Two-sided bounds on the three lowest P° levels of charges −2, −1, +6 with masses 2, 1, ∞

Particles 1, 2 and 3 have charges −2, −1, +6 and masses 2, 1, ∞, and move in continuous space. With ħ = 1,
H = p₁²/4 + p₂²/2 − 12/r₁ − 6/r₂ + 2/r₁₂,
where r₁ and r₂ are measured from particle 3.
The P° sector has L = 1 and odd parity. Its continuum starts at E∞ = −144, the 1s energy of the pair (1, 3). Enclose its lowest levels E₁ ≤ E₂ ≤ E₃, relative to the binding energies Bₖ = E∞ − Eₖ.

Bounds and the final ranges are rounded outwards (lower ends down, upper ends up). Gaps, shortfalls and percentages come from the printed numbers, unless stated otherwise.

Dropping the repulsion. Removing the positive term 2/r₁₂ lowers every level and leaves the hydrogenic energies −144/n₁² − 18/n₂², of which those with both particles above 1s lie in the continuum. So E₁ ≥ −148.5000 (1s2p), E₂ ≥ −146.0000 (1s3p), E₃ ≥ −145.1250 (1s4p) and E₄ ≥ −144.7200 (1s5p). Particle 1's orbital is named first. The radial functions begin 1s ∝ exp(−24r₁), 2p ∝ r₂ exp(−3r₂), 3p ∝ r₂(1 − r₂) exp(−2r₂), 4p ∝ r₂(1 − 1.5r₂ + 0.45r₂²) exp(−1.5r₂) and 5p ∝ r₂(1 − 1.8r₂ + 0.864r₂² − 0.1152r₂³) exp(−1.2r₂).

Bazley's projection. Part of the repulsion can be put back: summed over the lowest j of these states, Cauchy–Schwarz gives 1/r₁₂ ≥ Σ |m⟩(D⁻¹)ₘₙ⟨n| with Dₘₙ = ⟨m|r₁₂|n⟩. For 1s2p, 1s3p, 1s4p and 1s5p,
D ≈ [0.836, −0.294, −0.123, −0.0742; −0.294, 2.08, −0.627, −0.256; −0.123, −0.627, 3.83, −1.06; −0.0742, −0.256, −1.06, 6.08],
2D⁻¹ ≈ [2.58, 0.426, 0.175, 0.0798; 0.426, 1.10, 0.218, 0.0895; 0.175, 0.218, 0.595, 0.115; 0.0798, 0.0895, 0.115, 0.354],
whose diagonal keeps 86%, 83%, 79% and 74% of their mean repulsions 3.00, 1.33, 0.750 and 0.480. Adding such a matrix, unrounded, to the j energies and diagonalizing gives the bounds below, for some of the j tried. States left out keep their energies, and are named in brackets where they set a bound.
j | up to | E₁ ≥ | E₂ ≥ | E₃ ≥ | E₄ ≥
1 | 1s2p | −146.1075 | −146.0000 (1s3p) | −145.1250 (1s4p) | −144.7200 (1s5p)
2 | 1s3p | −146.0966 | −145.1250 (1s4p) | −144.8762 | −144.7200 (1s5p)
3 | 1s4p | −146.0890 | −144.9262 | −144.7200 (1s5p) | −144.5000 (1s6p)
4 | 1s5p | −146.0854 | −144.9252 | −144.5167 | −144.5000 (1s6p)
5 | 1s6p | −146.0834 | −144.9244 | −144.5167 | −144.3674 (1s7p)
6 | 1s7p | −146.0822 | −144.9238 | −144.5166 | −144.3288
14 | 1s15p | −146.0795 | −144.9225 | −144.5161 | −144.3287

Temple and Lehmann. Take the bound on E₄, rounded down, as ρ = −144.329. No level lies between E₃ and ρ, so (H − E₃)(H + 144.329) ≥ 0. Any ψ with ⟨H⟩ < −144.329 and variance σ² then gives E₃ ≥ ⟨H⟩ − σ²/(−144.329 − ⟨H⟩). Temple's bound uses the third Rayleigh–Ritz function, and Lehmann's the function that maximizes the right-hand side, among
ψ = [w₂P(Ω) + w₁P(Ω − 2)] exp(−24r₁ − 1.3r₂) + [w₂P(Ω − 2) + w₁P(Ω − 3)] exp(−24r₁ − 5.6r₂) + [w₂P(Ω − 1) + w₁P(Ω − 2)] exp(−28r₁ − 28r₂),
where wⱼ = xⱼ + iyⱼ, and each P(n) is any polynomial of degree n in r₁, r₂, r₁₂ (absent for n < 0). For φ = w₂ exp(−24r₁ − 1.3r₂), with θᵢ the angle at particle i,
Hφ/φ ≈ −144.845 − 3.4/r₂ + 2/r₁₂,
[H, r₁₂]φ/φ ≈ −2.5/r₁₂ + 12 cos θ₁ + 1.3 cos θ₂ + w₁/(w₂r₁₂),
so a factor 1 + (4/3)r₁₂ cancels φ's pole at r₁₂ = 0. The table gives the Ritz upper bound, that function's variance, the two lower bounds, and the gap from Lehmann to Ritz.
Ω | terms | Ritz | σ² | Temple | Lehmann | gap/B₃ | seconds
1 | 5 | −1.06 | 6940 | – | – | – | 0.01
2 | 17 | −144.382 | 1.30 | −169 | −144.92 | 1.1 | 0.03
3 | 43 | −144.491 | 0.201 | −145.8 | −144.533 | 0.084 | 0.1
4 | 89 | −144.4995 | 0.0223 | −144.64 | −144.5017 | 0.0044 | 0.4
5 | 161 | −144.50005 | 0.00139 | −144.5082 | −144.50020 | 3.0e-4 | 1
6 | 265 | −144.5000778 | 5.61e-5 | −144.50041 | −144.5000861 | 1.7e-5 | 4
Up to Ω = 1 the Ritz value exceeds −144.329, so no lower bound is given. Interval arithmetic certifies −144.5000861 ≤ E₃ ≤ −144.5000778, and the upper bound gives the scale B₃ ≈ 0.5001.

A certificate of 10 terms:
ψ = (1 − 0.834r₂² + 0.216r₂³) w₂ exp(−24r₁ − 1.3r₂) + (0.376 + 1.93r₂ + 0.451r₁₂) w₂ exp(−24r₁ − 5.6r₂) + (0.243 + 103r₂r₁₂ + 41.8r₁r₁₂ − 34.4r₁₂²) w₂ exp(−28r₁ − 28r₂)
has ⟨H⟩ ≈ −144.4879 and σ² ≈ 0.00839. Subtracting 0.00839/0.1589 gives E₃ ≥ −144.541, which is 0.082 B₃ short of the upper bound. Refitting without each term in turn, with unrounded coefficients, multiplies the shortfall by 7.8, 9.1, 9.8, 2.2, 1.7, 1.8, 1.1, 1.2, 1.1, 1.1. With so few terms the bound is still weaker than Bazley's −144.5161.

What mattered for E₃. With the space at Ω = 4 restricted in one way at a time, the unrounded bounds lie this far from the unrounded Ritz value at Ω = 6, in units of B₃:
restriction | terms | Ritz above | Lehmann below
full space | 89 | 0.0011 | 0.0031
without exp(−24r₁ − 5.6r₂) | 75 | 0.0029 | 0.031
without exp(−28r₁ − 28r₂) | 59 | 0.0013 | 0.011
no r₁₂ in P | 46 | 0.0012 | 0.074
even powers of r₁₂ in P | 59 | 0.0011 | 0.045
P linear in r₁₂ | 72 | 0.0011 | 0.0074
P quadratic in r₁₂ | 84 | 0.0011 | 0.0035
only the factor w₂ | 65 | 0.0011 | 0.010
exact cusps for each factor and exponential | 51 | 0.0047 | 0.14

Level 2. The lower bound on E₃, rounded down, now serves as ρ = −144.501, with
ψ = [w₂P(Ω) + w₁P(Ω − 2)] exp(−24r₁ − 1.7r₂) + [w₂P(Ω − 2) + w₁P(Ω − 3)] exp(−24r₁ − 6.4r₂) + [w₂P(Ω − 1) + w₁P(Ω − 2)] exp(−28r₁ − 28r₂). Its first term has Hφ/φ ≈ −145.445 − 2.6/r₂ + 2/r₁₂.
Ω | terms | Ritz | σ² | Temple | Lehmann | gap/B₂ | seconds
1 | 5 | −144.75 | 0.472 | −146.7 | −146.1 | 1.5 | 0.02
2 | 17 | −144.881 | 0.169 | −145.33 | −144.950 | 0.078 | 0.05
3 | 43 | −144.8887 | 0.0187 | −144.937 | −144.8986 | 0.011 | 0.2
4 | 89 | −144.88906 | 0.00100 | −144.8917 | −144.88977 | 8.0e-4 | 0.3
5 | 161 | −144.889068 | 4.96e-5 | −144.88920 | −144.889125 | 6.4e-5 | 1
6 | 265 | −144.88906873 | 2.91e-6 | −144.8890763 | −144.8890725 | 4.2e-6 | 4
At Ω = 2, by the unrounded values, Lehmann gives up about 0.0024 in ⟨H⟩ to cut σ² from 0.169 to 0.0267. So −144.8890725 ≤ E₂ ≤ −144.88906873, and the upper bound gives the scale B₂ ≈ 0.8891.

A certificate of 9 terms:
ψ = (1 − 0.45r₂ − 0.02r₁r₂ + 0.02r₁r₁₂ − 0.097r₂³ + 0.000026r₁r₂r₁₂) w₂ exp(−24r₁ − 1.7r₂) + (−0.071 − 0.67r₂ + 0.43r₁₂) w₂ exp(−24r₁ − 6.4r₂)
has ⟨H⟩ ≈ −144.8885 and σ² ≈ 0.00843. Subtracting 0.00843/0.3875 gives E₂ ≥ −144.911, which is 0.025 B₂ short of the upper bound. Refitted without each term in turn, the shortfall grows by factors of 7.9, 2.7, 1.0, 1.0, 19, 1.0, 1.1, 1.2, 2.5.

Lehmann's bound on E₂ at Ω = 4, with other proved values of ρ, each rounded down, and its shortfall from the upper bound −144.88906873:
level that ρ bounds, and how | ρ | E₂ ≥ | shortfall/B₂
E₃, Bazley, j = 2 | −144.8762 | −144.911 | 0.025
E₃, Bazley, j = 14 | −144.517 | −144.88980 | 8.2e-4
E₃, as above | −144.501 | −144.88977 | 7.9e-4
Lehmann's method can also skip a level. Bazley gives E₄ ≥ −144.329, and if (H − E)(H + 144.329) is negative on a two-dimensional space, then two levels lie in between, so E₂ > E. At Ω = 4 that gives E₂ ≥ −144.88955, and cuts the shortfall from 7.9e-4 to 5.4e-4 B₂.

Level 1. The lower bound on E₂, rounded down, now serves as ρ = −144.89, with
ψ = [w₂P(Ω) + w₁P(Ω − 2)] exp(−24r₁ − 3.4r₂) + [w₂P(Ω − 1) + w₁P(Ω − 2)] exp(−28r₁ − 28r₂). Its first term has Hφ/φ ≈ −149.78 + 0.8/r₂ + 2/r₁₂.
Ω | terms | Ritz | σ² | Temple | Lehmann | gap/B₁ | seconds
0 | 1 | −145.022 | 7.94 | −206 | −206 | 30 | 0.01
1 | 5 | −145.853 | 2.29 | −148.3 | −146.48 | 0.31 | 0.01
2 | 16 | −145.976 | 0.944 | −146.85 | −146.052 | 0.038 | 0.04
3 | 38 | −145.997 | 0.222 | −146.20 | −146.009 | 0.0060 | 0.08
4 | 75 | −146.0001 | 0.0443 | −146.041 | −146.0019 | 9.0e-4 | 0.3
5 | 131 | −146.00050 | 0.00516 | −146.0052 | −146.00073 | 1.1e-4 | 0.8
6 | 210 | −146.000543 | 7.30e-4 | −146.00121 | −146.000570 | 1.3e-5 | 2
At Ω = 2, by the unrounded values, Lehmann gives up about 0.020 in ⟨H⟩ to cut σ² from 0.944 to 0.100. So −146.000570 ≤ E₁ ≤ −146.000543, and the upper bound gives the scale B₁ ≈ 2.001.

A certificate of 8 terms:
ψ = (1 + 1.9r₂ + 0.15r₁₂ − 0.71r₁r₂ + 0.71r₁r₁₂ − 0.066r₁₂² + 1.4r₂³) w₂ exp(−24r₁ − 3.4r₂) + (43r₂r₁₂) w₂ exp(−28r₁ − 28r₂)
has ⟨H⟩ ≈ −145.9940 and σ² ≈ 0.0362. Subtracting 0.0362/1.104 gives E₁ ≥ −146.027, which is 0.013 B₁ short of the upper bound. Refitted without each term in turn, the shortfall grows by factors of 29, 15, 1.4, 1.3, 1.3, 1.2, 15, 1.4.

Uncertified moments of three trial functions for E₁, where a cusp is the mean logarithmic slope of ψ at contact:
function | Ritz, Ω = 2 | Lehmann, Ω = 2 | Ritz, Ω = 6
⟨r₁⟩ | 0.06250 | 0.06250 | 0.06250
⟨r₂⟩ | 1.160 | 1.084 | 1.249
⟨r₁₂⟩ | 1.162 | 1.086 | 1.251
⟨1/r₁₂⟩ | 1.046 | 1.117 | 1.000
cusp in r₁ (Kato's value: −24) | −24.00 | −24.00 | −24.00

Bazley's slack. At j = 14, with an eigenvector of about 0.939 1s2p − 0.336 1s3p − 0.064 1s4p − 0.030 1s5p + …, the bound E₁ ≥ −146.0795 falls short of the best upper bound by 0.039 B₁. By the unrounded bounds, adding the single state 2s2p recovers 0.025% of the shortfall, 2p2s 0.74%, 2p3s 0.0022%, 2p3d 0.49% and 3s2p 0.0030%. Adding 2s3p recovers under 0.001%. These gains needn't add, and these states together recover 1.3%.

What follows. Far out, particle 2 feels −4/r, so B = 8/ν² defines an effective quantum number ν. The last 3 columns show how far each lower bound falls short of the best upper one, divided by that level's scale.
k | Bₖ | ν | no repulsion | Bazley | Lehmann
1 | 2.000543 to 2.000570 | 1.99971 to 1.99973 | 1.2 | 0.039 | 1.3e-5
2 | 0.88906873 to 0.88907250 | 2.99969 to 2.99970 | 1.2 | 0.038 | 4.2e-6
3 | 0.5000778 to 0.5000861 | 3.99965 to 3.99969 | 1.2 | 0.032 | 1.7e-5